Magnetization steps of spins 1 on a ring of 19 with second-neighbour bonds

All 19 sites have spin s = 1. H = Σ J Sᵢ·Sⱼ over 38 bonds:
J = 1 on the path 1–2–…–19, 1–3, 1–18, 1–19, 2–4, 2–19, 3–5, 4–6, 5–7, 6–8, 7–9, 8–10, 9–11, 10–12, 11–13, 12–14, 13–15, 14–16, 15–17, 16–18, 17–19
Bound the lowest energy E(S) of each total spin. With M the total Sᶻ, which M are provably the ground state's in H − hM?

Bounds on E(S) are rounded outwards (lower ones down, upper ones up), and the largest ε is rounded up. Gaps, steps and percentages come from the printed numbers.

The polarized state has E(19) = 38×1 = 38. A magnon Σ uᵢS⁻ᵢ lowers this by ε if εuᵢ = Σⱼ J sⱼ(uᵢ − uⱼ). Here Σⱼ J sⱼ is 4 on every site, which leads to ε(ε⁹ − 38ε⁸ + 627ε⁷ − 5871ε⁶ + 34181ε⁵ − 127243ε⁴ + 299003ε³ − 418608ε² + 304228ε − 79439)² = 0. The largest ε is just under 6.158 (2-fold). With each spin split into 2s spins 1/2, magnons are bosons whose hard cores and SᶻSᶻ repulsion (J > 0) only raise the energy, so E(19 − k) ≥ 38 − 6.158k, and ε is the saturation field.

For S = 5, split H − 2.5M into solvable pieces and their symmetry images, whose minima add up to a lower bound. S(A) sums the spins on the sites A, and a ⊗ b → c gives the sizes of two spins and of their sum. M′ is a piece's own M:
  0.5 S₁·S₃ − 0.5M′ is least at 1 ⊗ 1 → 0: 0.5×(−2) − 0.5×0 = −1 [19 images]
  0.25 S(1,2,3)² − 0.5M′ is least at spin 0: 0.25×0 − 0.5×0 = 0 [19 images]
Bonds in several pieces get their full J: 2×0.5 = 1 on 1–2, 1–3 (and bonds equivalent by symmetry). The pieces' fields total 5×0.5 = 2.5 on every site. Subtract the squares' s(s+1) terms, 28.5. The sum is −19×1 − 28.5 = −47.5, so at M = S, E(S) ≥ −47.5 + 2.5S.

A moment bound minimizes ⟨H⟩ requiring only ⟨O†O⟩ ≥ 0 for spin polynomials O of a given degree (at degree 3, scalars and vectors on connected sites), and that S² acts as S(S+1) in the moments used. From degree 2 it also uses two facts about a sector's lowest state: ⟨[H, Sᵢ·Sⱼ×Sₖ]⟩ = 0, and ⟨[O, [H, O]]⟩ ≥ 0 for O = Σ c Sᵢ·Sⱼ. At S = 5 the sizes are 9 (<0.1 s), 459 (1 s) and 1776 (7 s) moments. Certified bounds on E(S), with the pieces retuned for each S:
S | multiplets | magnons ≥ | pieces ≥ | degree 1 ≥ | degree 2 ≥ | degree 3 ≥ | trial ≤
18 | 18 | 31.842 | 31.500 | 14.420 | 31.348 | 31.762 | 31.843
17 | 171 | 25.684 | 25.000 | 8.586 | 25.030 | 25.587 | 25.716
16 | 1121 | 19.526 | 18.500 | 3.076 | 19.049 | 19.681 | 19.989
15 | 5643 | 13.368 | 12.000 | −2.109 | 13.403 | 14.087 | 14.538
14 | 23,085 | 7.210 | 5.500 | −6.971 | 8.092 | 8.812 | 9.362
13 | 79,458 | 1.052 | −1.000 | −11.508 | 3.117 | 3.855 | 4.546
12 | 235,467 | −5.106 | −6.500 | −15.722 | −1.521 | −0.785 | 0.046
11 | 610,470 | −11.264 | −11.500 | −19.611 | −5.822 | −5.105 | −4.116
10 | 1,400,528 | −17.422 | −16.500 | −23.176 | −9.784 | −9.098 | −7.969
9 | 2,866,302 | −23.580 | −21.000 | −26.417 | −13.405 | −12.758 | −11.557
8 | 5,261,670 | −29.738 | −25.000 | −29.334 | −16.684 | −16.079 | −14.831
7 | 8,690,638 | −35.896 | −29.000 | −31.927 | −19.619 | −19.052 | −17.783
6 | 1.3×10⁷ | −42.054 | −32.500 | −34.195 | −22.202 | −21.668 | −20.382
5 | 1.7×10⁷ | −48.212 | −35.000 | −36.140 | −24.427 | −23.916 | −22.745
4 | 2.1×10⁷ | −54.370 | −36.750 | −37.761 | −26.285 | −25.780 | −24.537
3 | 2.2×10⁷ | −60.528 | −38.250 | −39.057 | −27.765 | −27.254 | −26.021
2 | 1.9×10⁷ | −66.686 | −39.750 | −40.029 | −28.862 | −28.332 | −27.318
1 | 1.3×10⁷ | −72.844 | −41.250 | −40.678 | −29.577 | −29.006 | −28.234
0 | 4,805,595 | −79.002 | −42.750 | −41.002 | −29.914 | −29.292 | −28.830

Relative to the spectrum's width, about 38 + 28.83 = 66.83, the worst gaps to the trial energies are 75% for magnons (at S = 0), 21% for pieces (at S = 0), 26% for degree 1 (at S = 18), 2.8% for degree 2 (at S = 8) and 1.9% for degree 3 (at S = 6).

M = S is lowest wherever its trial energy − hS is below the lower bound − hS′ of every other spin S′. That proves these steps below saturation:
  M = 17 between h = 25.716 − 19.681 = 6.035 and 31.842 − 25.716 = 6.126
This, at 17/19 of the full M, spans 1.5% of the saturation field. The table leaves M = 0, 1, 2, 3, 4, 5, 6, 7, 8, 9, 10, 11, 12, 13, 14, 15, 16 and 18 undecided.